Moment hierarchy for the spin-1 Heisenberg model on an eight-coordinated tetragonal net, J = (1, 0.6)

Spins 1 sit on an infinite eight-coordinated tetragonal net. Its 3D cell has two sites (A1, A2), and A1(1,0,0) is A1 shifted by (1,0,0) cells. Each cell's eight bonds form two symmetry classes:
class 1, J₁ = 1: A1–A1(1,0,0), A1–A1(0,1,0), A2–A2(1,0,0), A2–A2(0,1,0) (making sheets)
class 2, J₂ = 0.6: A1–A2, A1–A2(0,2,0), A1–A2(1,1,−1), A1–A2(−1,1,−1) (making separate nets)
H = Σ J Sᵢ·Sⱼ counts each bond once, with ħ = 1. Bound the ground-state energy per site, e.

Bounds and proved ranges are rounded outwards (lower ends down, upper ends up), and a tiny safety margin can shift even round values. Gaps and percentages come from the printed numbers.

Let c₁, c₂ be the means of ⟨S·S⟩ over each class. Then e = 2c₁ + 1.2 c₂. Squares give a first bound. Their four-spin terms cancel by S×S = iS, and an unbonded pair is given its extreme S·S.
Let S be A1's spin, and L₁ the sum over A1(1,0,0), A1(−1,0,0), A1(0,1,0), A1(0,−1,0) and L₂ the sum over A2, A2(0,2,0), A2(1,1,−1), A2(−1,1,−1). For U = −7.18 S − L₁ − 0.58 L₂ + iS×(L₁ + 0.58 L₂) and V = 7.18 + S·(L₁ + 0.58 L₂),
  0 ≤ U†·U + V² = 154.6572 + 40.08 S·L₁ + 23.9772 S·L₂ + 3L₁² + 3.48 L₁·L₂ + 1.0092 L₂².
On average S·L₁ = 4c₁, S·L₂ = 4c₂, L₁² ≤ 20, L₁·L₂ ≤ 16 and L₂² ≤ 20, so 160.32 c₁ + 95.9088 c₂ ≥ −290.5212.
Multiplying by 0.01248 gives e ≥ −3.62571 + R, with the remainder R = −0.0008 c₁ + 0.00306 c₂ (rounded away from zero). Since c₁ ≤ 1 and c₂ ≥ −2, R ≥ −0.00692. So e ≥ −3.6327.

Any state bounds e from above. These repeat a unit along the given cell vectors, perhaps with commuting or disjoint gates on top, so that interval arithmetic can evaluate them on the infinite lattice.
optimized unit | repeated by | e ≤
four unentangled spins | (1,1,0) (1,−1,0) (0,0,1) | −3.2 + 10⁻⁶
four spins with 16 commuting gates exp(−iθSᶻSᶻ), one a bond, in local axes | (1,1,0) (1,−1,0) (0,0,1) | −3.4202
two 8-site clusters | (2,0,0) (0,2,1) (0,2,−1) | −3.3076
two 8-site clusters joined by four 3-site and two 2-site gates | (2,−2,0) (1,1,1) (1,1,−1) | −3.3579

The matrix ⟨P†Q⟩ over any list of operators is positive semidefinite in every state. A ground state averaged over symmetries keeps its energy, so entries can be equated under translations and 16 point operations, and many vanish or coincide by spin symmetries and time reversal. Optimizing over the remaining entries, or moments, is a semidefinite program, whose dual certificate is verified in interval arithmetic. The list is centred on A1, with 1 included, and reach is the sum of an operator's sites' distances from the centre, in bonds. For example, with A1, A1(1,0,0), A2 as sites 0 to 2, the matrix's real part, summed over components, includes
P \ Q | S₀ | S₁ | S₂ | iS₀×S₁ | iS₀×S₂
S₀ | 2 | c₁ | c₂ | −c₁ | −c₂
S₁ | c₁ | 2 | ⟨S₁·S₂⟩ | c₁ | 0
S₂ | c₂ | ⟨S₁·S₂⟩ | 2 | 0 | c₂
iS₀×S₁ | −c₁ | c₁ | 0 | 4 − c₁ − ⟨(S₀·S₁)²⟩ | 2⟨S₁·S₂⟩ − Re⟨(S₀·S₁)(S₀·S₂)⟩
iS₀×S₂ | −c₂ | 0 | c₂ | 2⟨S₁·S₂⟩ − Re⟨(S₀·S₁)(S₀·S₂)⟩ | 4 − c₂ − ⟨(S₀·S₂)²⟩

rung | operators added (how many) | moments | e ≥ | relative gap to −3.4202 | uncertified c₁, c₂ | seconds
1 | Sᵢ to reach 1 (9) | 8 | −6.4001 | 87% | −2.00, −2.00 | <0.1
2 | Sᵢ to reach 2 (39) | 39 | −6.4001 | 87% | −2.00, −2.00 | <0.1
3 | Sᵢ·Sⱼ on bonds to reach 1 (8) | 48 | −6.4001 | 87% | −2.00, −2.00 | <0.1
4 | Sᵢ×Sⱼ on bonds to reach 3 (64) | 295 | −3.6336 | 6.2% | −1.16, −1.09 | 0.2
5 | rank-2 SᵢSⱼ on bonds to reach 1 (8) | 295 | −3.6336 | 6.2% | −1.16, −1.09 | 0.2
6 | products of spins two steps apart to reach 2 (174) | 1199 | −3.4966 | 2.2% | −1.13, −1.04 | 2
7 | three-spin products to reach 2 (112) | 1345 | −3.4931 | 2.1% | −1.12, −1.04 | 3
8 | Sᵢ to reach 4 (245); Sᵢ·Sⱼ on bonds to reach 3 (64); rank-2 SᵢSⱼ on bonds to reach 3 (64) | 3753 | −3.4753 | 1.6% | −1.12, −1.03 | 29
Rank 2 is the symmetric traceless part of the tensor product, and pairs two steps apart get all three products. Three-spin products live on connected triples, as Sᵢ(Sⱼ·Sₖ) and Sᵢ·(Sⱼ×Sₖ). The levels of a three-arm star require 2c₁ + c₂ ≥ −4, but rungs 1, 2 and 3 have −6.00, −6.00 and −6.00. Rung 4 has −3.41.

Starting from rung 7's −3.4931, each group of operators is either dropped or extended by one shell, and the extensions' gains were used to choose rung 8:
operators | e ≥ if dropped | next reach (how many) | moments | e ≥ if extended
Sᵢ | −3.6402 | 3 (111) | 1908 | −3.4850
Sᵢ·Sⱼ on bonds | −3.5078 | 3 (64) | 1661 | −3.4929
Sᵢ×Sⱼ on bonds | −3.5598 | not run | – | –
rank-2 SᵢSⱼ on bonds | −3.4931 | 3 (64) | 1661 | −3.4931
products of spins two steps apart | −3.5622 | not run | – | –
three-spin products | −3.4966 | not run | – | –
Dropping Sᵢ costs most, 0.1471 or 202% of that rung's gap. Of the extensions that were run, that of Sᵢ gains most, 0.0081 or 11% of that rung's gap. Adding Sᵢ×Sⱼ on bonds gained 2.7665 at first, but only 0.0667 of that is lost by dropping them now.

Rung 8 raises the −3.6327 worked out above to −3.4753, with a separate certificate that isn't printed. So −3.4753 ≤ e ≤ −3.4202, which is 0.2202 to 0.2753 below the unentangled state's −3.2. Quantum Monte Carlo on 1200 sites at temperature 1/20 gives an uncertified −3.4487 ± 0.0007, 48% of the way from the lower bound to the upper. Minimizing and maximizing a mean under rung 7 and e ≤ −3.4202 bounds it too.
symmetry-averaged mean | rung 8, uncertified | best trial state | proved range
c₁ | −1.119 | −1.095 | −1.173 to −1.036
c₂ | −1.032 | −1.025 | −1.123 to −0.896
S·S on A1–A2(0,1,0) (2 steps) | 0.953 | not run | ≥ 0.825
S·S on A1–A1(1,1,0) (2 steps) | 0.950 | not run | 0.831 to 0.998
S·S on A1–A2(0,0,−1) (3 steps) | −0.937 | not run | −1.110 to −0.725
S·S on A1–A1(1,0,1) (3 steps) | −0.921 | not run | −1.087 to −0.630 (valid, but the solve stopped short)
S·S on A1–A1(0,0,1) (4 steps) | 0.926 | not run | not run

At other values of the spin S, rung 7 and a state with commuting gates, its repeating unit and angles chosen afresh for each row, give these bounds, beside the rung's uncertified means, all divided by S²:
S | e/S² ≥ | e/S² ≤ | relative gap | c₁ | c₂ | S·S on A1–A2(0,1,0)
1/2 | −3.8209 | −3.6560 | 4.5% | −1.27 | −1.06 | 0.90
3/2 | −3.3911 | −3.3451 | 1.4% | −1.08 | −1.02 | 0.97
2 | −3.3417 | −3.3081 | 1.0% | −1.06 | −1.02 | 0.98
5/2 | −3.3126 | −3.2862 | 0.80% | −1.05 | −1.02 | 0.98
3 | −3.2934 | −3.2716 | 0.67% | −1.04 | −1.01 | 0.99